An electron in a disc with a magnetic field: hypervirial bounds

In effective atomic units, H = ½(−i∇ + A)² acts in the 2D continuum region r < 8, with ψ = 0 at r = 8. The vector potential A_φ = 0.025r describes a uniform field B = 0.05. States go as e^(imφ). Use moments of the density to locate E, the lowest level with m = −1, and its force on the wall at r = R = 8, meaning −∂E/∂R at fixed potential. Levels are counted within that sector.

Bounds, including intermediate ones, are rounded outwards (lower ones down, upper ones up), and the e at which the search starts is rounded down. Gaps come from the printed numbers.

Here ½(m/r + A_φ)² = 0.5/r² − 0.025 + 0.0003125r². With r = 8x and e = 128E, u = √r × (radial function) obeys −u″ + Qu = eu, where Q = (3/4)/x² − 16/5 + (64/25)x². Let ∫u² dx = 1 and w = u′(1)². For g(0) = 0, the commutator with g∂ + ∂g gives ⟨Dg⟩ = g(1)w, where Dg = ½g‴ + 2(e − Q)g′ − Q′g. So
  g = x: w = 2e + 32/5 − (256/25)⟨x²⟩
  g = x²: w = 4e⟨x⟩ − (3/2)⟨1/x⟩ + (64/5)⟨x⟩ − (384/25)⟨x³⟩
  g = x³: w = 6e⟨x²⟩ + (96/5)⟨x²⟩ − (512/25)⟨x⁴⟩
  g = x⁴: w = 8e⟨x³⟩ + (15/2)⟨x⟩ + (128/5)⟨x³⟩ − (128/5)⟨x⁵⟩
  g = x⁵: w = 10e⟨x⁴⟩ + 24⟨x²⟩ + 32⟨x⁴⟩ − (768/25)⟨x⁶⟩
  g = x⁶: w = 12e⟨x⁵⟩ + (105/2)⟨x³⟩ + (192/5)⟨x⁵⟩ − (896/25)⟨x⁷⟩
  g = x⁷: w = 14e⟨x⁶⟩ + 96⟨x⁴⟩ + (224/5)⟨x⁶⟩ − (1024/25)⟨x⁸⟩
If Dg > 0 inside and g(1) ≤ 0, the two sides have opposite signs, so no level has that e. Dg is linear in e, so checking two energies excludes all between. The windows below are placed knowing the levels, from local-energy bounds.

Since −0.025 + 0.0003125r² ≥ −0.025, and the lowest level without it is at least 0.1147, E ≥ 0.08970. The search therefore starts at e = 11.

g = 2x − 6x² + 44x³ − 187x⁴ + 312x⁵ − 224x⁶ + 59x⁷ has g(1) = 0 and
  x·Dg = e(4x − 24x² + 264x³ − 1496x⁴ + 3120x⁵ − 2688x⁶ + 826x⁷) + 9 + (64/5)x − (14793/10)x² + (207808/25)x³ − (411376/25)x⁴ + (368672/25)x⁵ − (19072/5)x⁶ − (173536/25)x⁷ + (200704/25)x⁸ − (60416/25)x⁹.
At e = 11 that is 9 + (284/5)x − (17433/10)x² + (280408/25)x³ − (822776/25)x⁴ + (1226672/25)x⁵ − (166912/5)x⁶ + (53614/25)x⁷ + (200704/25)x⁸ − (60416/25)x⁹, which stays above 0.51 on 0 < x < 1, coming closest near x = 0.78.
At e = 11.5 that is 9 + (294/5)x − (17553/10)x² + (283708/25)x³ − (841476/25)x⁴ + (1265672/25)x⁵ − (173632/5)x⁶ + (63939/25)x⁷ + (200704/25)x⁸ − (60416/25)x⁹, which stays above 0.029 on 0 < x < 1, coming closest near x = 0.61.
This excludes 11 ≤ e ≤ 11.5.

g = 2x − x² − 203x³ + 925x⁴ − 1559x⁵ + 1146x⁶ − 310x⁷ has g(1) = 0 and
  x·Dg = e(4x − 4x² − 1218x³ + 7400x⁴ − 15590x⁵ + 13752x⁶ − 4340x⁷) + 3/2 + (64/5)x + (69247/10)x² − (1033352/25)x³ + (2096509/25)x⁴ − (1887264/25)x⁵ + (101632/5)x⁶ + (850112/25)x⁷ − (1026816/25)x⁸ + (63488/5)x⁹.
At e = 21 that is 3/2 + (484/5)x + (68407/10)x² − (1672802/25)x³ + (5981509/25)x⁴ − (10072014/25)x⁵ + (1545592/5)x⁶ − (1428388/25)x⁷ − (1026816/25)x⁸ + (63488/5)x⁹, which stays above 0.71 on 0 < x < 1, coming closest near x = 0.39.
At e = 28 that is 3/2 + (624/5)x + (68127/10)x² − (1885952/25)x³ + (7276509/25)x⁴ − (12800264/25)x⁵ + (2026912/5)x⁶ − (2187888/25)x⁷ − (1026816/25)x⁸ + (63488/5)x⁹, which stays above 1.2 on 0 < x < 1, coming closest near x = 0.76.
This excludes 21 ≤ e ≤ 28.

Local-energy bounds show that the lowest level is the only one between e = 11.5 and 21, with the next Δ ≈ 34.5 higher. For each degree of g, linear programs extend chains of excluded windows inwards from those two values until the steps become small, each aimed part of the way to the known level and checked exactly. On what is left, any g with g(1) = 1 puts w between the extremes of Dg.
degree | new windows | e ≥ | e ≤ | gap/Δ | w ≥ | w ≤ | seconds
4 | 0 | 11.5 | 21.0 | 0.28 | 26 | 45 | 0.06
6 | 0 | 11.5 | 21.0 | 0.28 | 26 | 45 | 0.08
8 | 13 | 12.04 | 12.96 | 0.027 | 27.1 | 29.0 | 0.3
10 | 18 | 12.277 | 12.350 | 0.0021 | 27.59 | 27.74 | 0.5
12 | 13 | 12.3224 | 12.3298 | 2.1e-4 | 27.681 | 27.697 | 0.5
14 | 6 | 12.3254 | 12.3297 | 1.2e-4 | 27.6879 | 27.6961 | 0.5
16 | 6 | 12.3275 | 12.3293 | 5.2e-5 | 27.6920 | 27.6954 | 0.6
The best of these give 0.096308 ≤ E ≤ 0.096323, and the force w/(2R³) = w/1024 lies between 0.0270429 and 0.0270463.

The eigenfunction has e ≈ 12.33, ⟨x⟩ ≈ 0.5480 and ⟨x²⟩ ≈ 0.3284 (uncertified), so the first relation reads w ≈ 24.66 + 6.40 − 3.36 ≈ 27.7.